Slowest relaxation of a stirred mixture of 3 species

N particles react by
2A ⇌ 2B, k = 3 forward, 3 back
A + B ⇌ A + C, k = 2 forward, 2 back
A + C ⇌ B + C, k = 1 forward, 1 back
A + C ⇌ 2C, k = 3 forward, 3 back
2B ⇌ B + C, k = 3 forward, 3 back
2B ⇌ 2C, k = 3 forward, 3 back
at rates k·nn′/N, or k·n(n − 1)/N for like reactants. Bound the master equation's least nonzero decay rate Δ, over all compositions, as N → ∞.

All bounds are rounded outwards (lower ones down, upper ones up). The percentage width comes from the printed bounds.

Write dp/dt = −Hp/N. Detailed balance holds at A:B:C = 1:1:1, so H is similar to a sum of positive terms hᵢⱼ, one for each pair of particles. Two particles: H = [[6,0,0,−6,0,0], [0,2,−2,0,0,0], [0,−2,6,0,−1,−6], [−6,0,0,18,−3,−6], [0,0,−1,−6,4,0], [0,0,−3,−6,0,12]] on AA,AB,AC,BB,BC,CC. So a pair term has norm at most 24.159.

Upper bounds. The fractions obey a′ = −6a² − 4ac + 6b² + bc + 3c², b′ = 6a² − 2ab + 3ac − 15b² + 2bc + 6c², c′ = 2ab + ac + 9b² − 3bc − 9c². Near an equilibrium, linear observables are eigenfunctions up to an error of order 1/√N, so each nonzero eigenvalue x of the linearized dynamics is at least Δ. Its matrix is minus the Jacobian. For example, by composition A:B:C,
1:1:1 has [[16,−13,−3], [−13,30,−17], [−3,−17,20]]/3, x(3x² − 66x + 311) = 0, so Δ ≤ (33 − 2√39)/3 ≤ 6.8367.

Lower bounds. H² sums products of pair terms that coincide (≥ 0), share one particle (T) or are disjoint (R ≥ 0). If T + tR ≥ κH for n particles and some fixed t, averaging over the n-subsets of N particles gives T + tR(n − 3)/(N − 3) ≥ κH(N − 2)/(n − 2). For large N the left side is at most H², so Δ ≥ κ/(n − 2). For n = 3, κ is the least generalized eigenvalue away from the zero mode. On the class of connected states on which H acts:
AAA,AAB,AAC,ABB,ABC,ACC,BBB,BBC,BCC,CCC: H = [[18,0,0,−6,0,0,0,0,0,0], [0,10,−4,0,0,0,−18,0,0,0], [0,−4,18,0,−1,−6,0,−6,0,0], [−18,0,0,22,−5,−6,0,0,0,0], [0,0,−2,−10,12,−4,0,−2,−6,0], [0,0,−6,−6,−2,24,0,0,−2,−18], [0,−6,0,0,0,0,54,−6,−6,0], [0,0,−6,0,−1,0,−18,26,−6,−18], [0,0,0,0,−3,−2,−18,−6,20,0], [0,0,0,0,0,−6,0,−6,0,36]], T = [[216,0,0,−96,12,0,0,0,0,0], [0,136,−80,0,2,12,−720,96,72,0], [0,−80,224,4,−2,−140,180,−118,18,108], [−288,0,4,248,−76,−76,0,6,30,108], [72,4,−4,−152,122,−70,18,−8,−68,72], [0,12,−140,−76,−35,452,36,118,−56,−756], [0,−240,60,0,3,12,1998,−312,−228,108], [0,96,−118,6,−4,118,−936,482,−72,−576], [0,72,18,30,−34,−56,−684,−72,298,18], [0,0,36,36,12,−252,108,−192,6,918]], κ = 1.935
So Δ ≥ 1.93.

Lower bounds on Δ as n grows. Knabe's version uses only the n-particle gap ε and the pair term's norm, and the other columns are κ/(n − 2):
n | largest matrix | gap ε of H ≥ | Knabe (ε − 24.159)/(n − 2) | t = 0 | t = 1 | t = 100 | seconds
3 | 10 | 5.615 | none | 1.93 | 1.93 | 1.93 | 0.02
4 | 15 | 11.51 | none | 2.96 | 4.18 | 6.776 | 0.03
5 | 21 | 19.31 | none | 3.28 | 5.42 | 6.809 | 0.03
7 | 36 | 39.3 | 3.0282 | 3.53 | 6.11 | 6.823 | 0.03
10 | 66 | 59.97 | 4.47 | 3.67 | 6.38 | 6.8291 | 0.05
15 | 136 | 94.25 | 5.39 | 3.76 | 6.55 | 6.8323 | 0.1
25 | 351 | 162.6 | 6.01 | 3.82 | 6.67 | 6.8342 | 0.7

So 6.8342 ≤ Δ ≤ 6.8367, a width of 0.037% of the upper bound. A worst state (uncertified) at n = 25, t = 100 has mean composition 34:32:34%, against 33:33:33% (100% in all before rounding) for the best equilibrium above.